¹¹B in the p3/2–p1/2 shell model with a surface delta force, spin 1/2

¹¹B is modelled as three protons and four neutrons outside an inert ⁴He core, in the finite basis of the orbits 0p3/2 and 0p1/2 at ε = 0 and 3 MeV. They interact only through the surface delta force −4πA δ(Ω₁₂), with all radial integrals set to 1 and A = 1.5 MeV for pairs of isospin 0 and 1.2 MeV for isospin 1. Bound E, the lowest of the 14 levels with spin I = 1/2.

After allowing for any numerical error, bounds are rounded outwards (lower ones down, upper ones up). Gaps come from the printed numbers.

Diagonal elements of the interaction V, in MeV:
p3/2–p3/2, J = 0…3: −2.40, −1.80, −0.48, −1.80
p3/2–p1/2, J = 1, 2: −3.00, −1.80 (T = 0) and 0, −0.96 (T = 1)
p1/2–p1/2, J = 0, 1: −1.20, −1.50
Between J = 0 pairs in p3/2, p1/2, V ≈ [−2.40, −1.70; −1.70, −1.20].

Average over all determinants of protons (p3/2)³, neutrons (p3/2)⁴. Pair counts times means of the unrounded V, isospin 0 then 1, are 7.5·(−1.800) + 13.5·(−0.800) for p3/2–p3/2. With Σε = 0, this centroid, taken without regard to spin, is −24.30.

H is the sum over 21 pairs of V + (ε₁ + ε₂)/6, whose lowest eigenvalues, with their (J, T), are at least −4.184 (1, 0), −3.323 (0, 1), −1.801 (3, 0) and −1.301 (2, 0). So E ≥ 21·(−4.184) ≥ −87.87. By Sasaki's bound one pair state holds at most (7 − 1)/2 = 3 pairs, so filling the multiplets gives E ≥ 9·(−4.184) + 9·(−3.323) + 3·(−1.801) ≥ −72.97.

Minimizing ⟨H⟩ over two-body density matrices that obey necessary conditions gives a lower bound. Coupled to good angular momentum, the matrix has 15 entries, with ⟨I²⟩ = 3/4 and ⟨T²⟩ ≥ 3/4. D, Q and G require ⟨O†O⟩ ≥ 0 for O = aa, a†a† and a†a, and T1 and T2 require ⟨O†O + OO†⟩ ≥ 0 for a†a†a† and a†a†a, in blocks labelled by the rank and isospin of O. Where a row's optimum clearly violates a block not yet imposed, one is named.
conditions | blocks, largest size | E ≥ | gap | violated eigenvalue | time
D | 6, 3 | −51.11 | 1189% | G(1, 0): −2.0 | 20 ms
DQ | 12, 3 | −35.76 | 451% | G(1, 0): −1.3 | 20 ms
DG | 14, 4 | −29.64 | 157% | Q(0, 1): −0.048 | 30 ms
DQG | 20, 4 | −29.48 | 149% | T1(1/2, 1/2): −0.098 | 30 ms
+T1 | 27, 5 | −28.72 | 113% | T2(5/2, 1/2): −0.025 | 50 ms
+T2 | 36, 17 | −28.63 | 108% | – | 80 ms
From above, diagonalization (62 states, 50 ms) gives −26.38. So −28.63 ≤ E ≤ −26.38 MeV, with the lower bound from the +T2 row, whose own certificate isn't printed. Gaps to that upper bound are shares of 2.08 MeV, the trial state's gain below the centroid.

In the trial state, the DQG certificate's squares make up its gap of 3.10 MeV (G 84%, Q 16%). Of its 8 G blocks, these matter most. Listed, from unrounded values, are the lowest eigenvalue at the DQ optimum, the MeV lost if the block is dropped, its squares' value in the trial state, and the main transitions in its leading square.
block | eigenvalue | loss | value | transitions
(1, 0) | −1.31 | 3.6 | 1.24 | 76% p1/2→p3/2, 15% p1/2→p1/2, 9% p3/2→p1/2
(1, 1) | −0.27 | 0.58 | 1.28 | 55% p1/2→p3/2, 28% p3/2→p3/2, 14% p3/2→p1/2
(2, 0) | −0.56 | 0.018 | 0.07 | 75% p1/2→p3/2, 20% p3/2→p1/2, 5% p3/2→p3/2

The orbits' occupations (uncertified), and the number of pairs in the fullest J = 0 isotriplet:
optimum | p3/2 | p1/2 | pairs
DQ | 5.03 | 1.97 | 6.30
DQG | 5.87 | 1.13 | 2.25
+T1 | 6.26 | 0.74 | 2.34
+T2 | 6.23 | 0.77 | 2.37
diagonalization | 5.52 | 1.48 | 2.04

The lowest level of each of these spins, with the same H, has these two lower bounds and upper bound:
I | DQG | +T2 | E ≤
1/2 | −29.48 | −28.63 | −26.38
3/2 | −28.61 | −27.83 | −26.86
5/2 | −26.96 | −26.02 | −24.20
7/2 | −24.37 | −23.11 | −22.61
9/2 | −20.76 | −18.23 | −17.98
These figures can't order I = 1/2 against I = 3/2. Above the I = 3/2 level, I = 5/2 lies at 0.84 to 3.63, I = 7/2 lies at 3.75 to 5.22 and I = 9/2 lies at 8.63 to 9.85 MeV.